The one-dimensional soft-Coulomb model of [Li–He–H]²⁺

Four electrons on a continuous line repel by w(r) = 1/√(r² + 1), in atomic units. Fixed nuclei of charges 3, 2 and 1 at x = −2.25, 0.25 and 2.25 attract each with v(x) = −3/√((x + 2.25)² + 1) − 2/√((x − 0.25)² + 1) − 1/√((x − 2.25)² + 1). E is the lowest singlet. Nuclear repulsion is not included.

Bounds, including those on v and orbital energies, are rounded outwards (lower ones down, upper ones up). Gaps come from the printed numbers.

Cutting the line at ±9 with Neumann conditions can only lower E, and v ≥ −0.744 outside. With one, two, three or four electrons out there, their repulsion dropped and the rest bounded as below, the energy is at least −8.296 − 0.744 = −9.040, −6.260 − 2 × 0.744 = −7.748, −3.458 − 3 × 0.744 = −5.690 or −4 × 0.744 = −2.976. So a lower bound for |x| < 9 holds on the whole line, up to −9.040.

At the nuclei, v(−2.25) = −3 − 2/√7.25 − 1/√21.25 = −3.960, v(0.25) = −3/√7.25 − 2 − 1/√5 = −3.561 and v(2.25) = −3/√21.25 − 2/√5 − 1 = −2.545. Inside the cuts, orbitals 1 to 4 have energies of at least −3.458, −2.994, −2.364, −1.912. Dropping w gives E ≥ −2 × 3.458 − 2 × 2.994 = −12.904.

A preliminary trial state gives E ≤ −9.78. Bazley's inequality w ≥ P[P(w + c)⁻¹P]⁻¹P − c holds for any projection P and shift c > 0. If P keeps the orbital products with energy under the cutoff −9.78 + 6c, all others stay at or above −9.78, and a finite matrix gives the bound. Projected singly, the pairs in the orbitals (1,1,2,2), even or odd under exchange, would trade means for harmonic means:
pair | number | ⟨w⟩ | 1/⟨1/(w + 0.1)⟩ − 0.1
(1,1) even | 1 | 0.712 | 0.642
(1,2) odd | 3 | 0.563 − 0.125 ≈ 0.438 | 0.400
(1,2) even | 1 | 0.563 + 0.125 ≈ 0.688 | 0.603
(2,2) even | 1 | 0.605 | 0.494
First order is about −12.904 + 0.712 + 3 × 0.438 + 0.688 + 0.605 ≈ −9.585. The cutoff −9.18 keeps 81 singlets and gives −9.803. The best trial state's main configurations in the first eight orbitals have these uncertified weights.
orbitals | energy | in that matrix's lowest state | in the best trial state
(1,1,2,2) | −2 × 3.458 − 2 × 2.994 = −12.904 | 0.7888 | 0.7849
(1,1,2,4) | −2 × 3.458 − 2.994 − 1.912 = −11.822 | 0.0746 | 0.0762
(1,1,2,3) | −2 × 3.458 − 2.994 − 2.364 = −12.274 | 0.0694 | 0.0705
(1,2,2,3) | −3.458 − 2 × 2.994 − 2.364 = −11.810 | 0.0569 | 0.0566
(1,1,3,3) | −2 × 3.458 − 2 × 2.364 = −11.644 | 0.0024 | 0.0025
(1,2,2,4) | −3.458 − 2 × 2.994 − 1.912 = −11.358 | 0.0016 | 0.0017
(1,2,3,3) | −3.458 − 2.994 − 2 × 2.364 = −11.180 | 0.0014 | 0.0015
all others | – | 0.0049 | 0.0061

Rayleigh–Ritz with walls at ±9 gives upper bounds, and gaps are relative to w's effect, 3.11.
c | cutoff | Neumann states | lower | upper | gap | time
0.1 | −9.18 | 81 | −9.803 | −9.790 | 0.42% | 60 ms
0.3 | −7.98 | 230 | −9.7960 | −9.7915 | 0.14% | 0.12 s
0.7 | −5.58 | 1068 | −9.79299 | −9.79210 | 0.029% | 0.73 s
So −9.79299 ≤ E ≤ −9.79210. Removing electrons in turn (the least spin is lowest, by Lieb–Mattis) leaves [Li–He–H]³⁺ in [−8.29455, −8.29408], costing 1.49755 to 1.49891, then [Li–He–H]⁴⁺ in [−6.25910, −6.25909], costing 2.03498 to 2.03546, then [Li–He–H]⁵⁺ in [−3.45792, −3.45791], costing 2.80117 to 2.80119.

Moving the three nuclei gives:
spacings | nuclear repulsion | that plus E
1.5, 1 | 2w(1) + 6w(1.5) + 3w(2.5) = 5.8566 | [−5.3771, −5.3756]
2, 1.5 | 2w(1.5) + 6w(2) + 3w(3.5) = 4.6168 | [−5.8452, −5.8430]
2.5, 2 | 2w(2) + 6w(2.5) + 3w(4.5) = 3.773563 | [−6.01943, −6.01853]
3, 2.5 | 2w(2.5) + 6w(3) + 3w(5.5) = 3.1768 | [−6.0777, −6.0735]
4, 3.5 | 2w(3.5) + 6w(4) + 3w(7.5) = 2.4011 | [−6.0859, −6.0814]
The total falls at each step outwards.